Temple and Schur bounds for Mn₅ as a square pyramid

Sites 1, 2, 3, 4 are Mn³⁺ (s = 2); site 5 is Mn²⁺ (s = 5/2). H = Σ J Sᵢ·Sⱼ over 8 bonds (model values, cm⁻¹):
J = 22 on 1–2
J = 20 on 1–4, 2–3, 3–4
J = 6 on 1–5, 2–5, 3–5, 4–5
Bound E(S), the lowest energy of total spin S, and find the ground state's spin.

Bounds are rounded outwards (lower ones down, upper ones up), and the squared elements w and the terms of Schur's sum are rounded up. Errors and differences come from the printed numbers.

With S(…) summing spins, H is H₀ = 20 S(1,3)·S(2,4) + 6 S(1,2,3,4)·S₅ plus V = 2 S₁·S₂. If S(1,3), S(2,4) and S(1,2,3,4) have spins a, b and c, H₀ has Kambe's levels ε = −10 a(a+1) − 10 b(b+1) + 7 c(c+1) + 3 S(S+1) − 26.25. Also 2 S₁·S₂ ≥ −2×2×(2 + 1) = −12.

By Weyl, a sector's nth level is at least its nth ε − 12; ρ is this bound for n = 2. Its first Kambe state has ⟨H⟩ = η ≥ E, where each bond of V adds J × projection factors × the dot product of the groups it joins. V's squared elements w to other states follow from 6j symbols, and only nonzero ones are listed. Temple gives E ≥ η − Σw/(ρ − η) if η < ρ. The Schur complement gives E ≥ L if L < ρ and Σ w/(ε − 12 − L) ≤ η − L.

S = 3/2, 60 multiplets: (a, b, c) = (4, 4, 1) at ε = −401, (4, 4, 2) at −373, (4, 4, 3) at −331, (3, 4, 1) at −321, …
  η = −401 + 2×(1/2)×(1/2)×(−19) = −410.5, and ρ = −385.
  To (3, 4, 1) at −321: w = 2²×5/16 = 1.25
  To (4, 3, 1) at −321: w = 2²×5/16 = 1.25
  To (3, 3, 1) at −241: w = 2²×135/112 < 4.822
  Temple: E ≥ −410.5 − 7.322/25.5 ≥ −410.7872.
  Schur: L = −410.5629 works, as 1.25/77.5629 + 1.25/77.5629 + 4.822/157.5629 ≤ 0.01612 + 0.01612 + 0.03061 = 0.06285 ≤ 0.0629.

S = 5/2, 75 multiplets: (a, b, c) = (4, 4, 0) at ε = −400, (4, 4, 1) at −386, (4, 4, 2) at −358, (4, 4, 3) at −316, …
  η = −400 + 2×(1/2)×(1/2)×(−20) = −410, and ρ = −398.
  To (3, 3, 0) at −240: w = 2²×9/7 < 5.143
  Temple: E ≥ −410 − 5.143/12 ≥ −410.4286.
  Schur: L = −410.0326 works, as 5.143/158.0326 ≤ 0.03255 ≤ 0.0326.

Diagonalization certifies −410.559213 ≤ E(3/2) ≤ −410.559212. Errors from that upper end, relative to η − E ≈ −410.5 + 410.559212 = 0.059212, with Schur and Ritz keeping the lowest Kambe states exactly:
  Weyl: ≥ −413 (4122%)
  Temple: ≥ −410.7872 (385%)
  1 to 3 states: ≥ −410.5629 (6.2%), ≤ −410.5 (100%)
  5 to 10 states: ≥ −410.5604 (2.0%), ≤ −410.5305 (48%)
  16 states: ≥ −410.559215 (<0.01%), ≤ −410.559172 (0.068%)
With the true second level, about −381.61, in place of ρ, Temple's formula would give −410.5 − 7.322/28.89 ≈ −410.7534, an error of 328%.

For other spins Weyl gives E(1/2) ≥ −394 from (4, 4, 2), E(7/2) ≥ −377 from (4, 4, 1), E(9/2) ≥ −322 from (4, 4, 2), and no less for the rest. So S = 3/2 is lowest, by between −410.0326 + 410.559212 = 0.526612 and −410 + 410.559213 = 0.559213 cm⁻¹.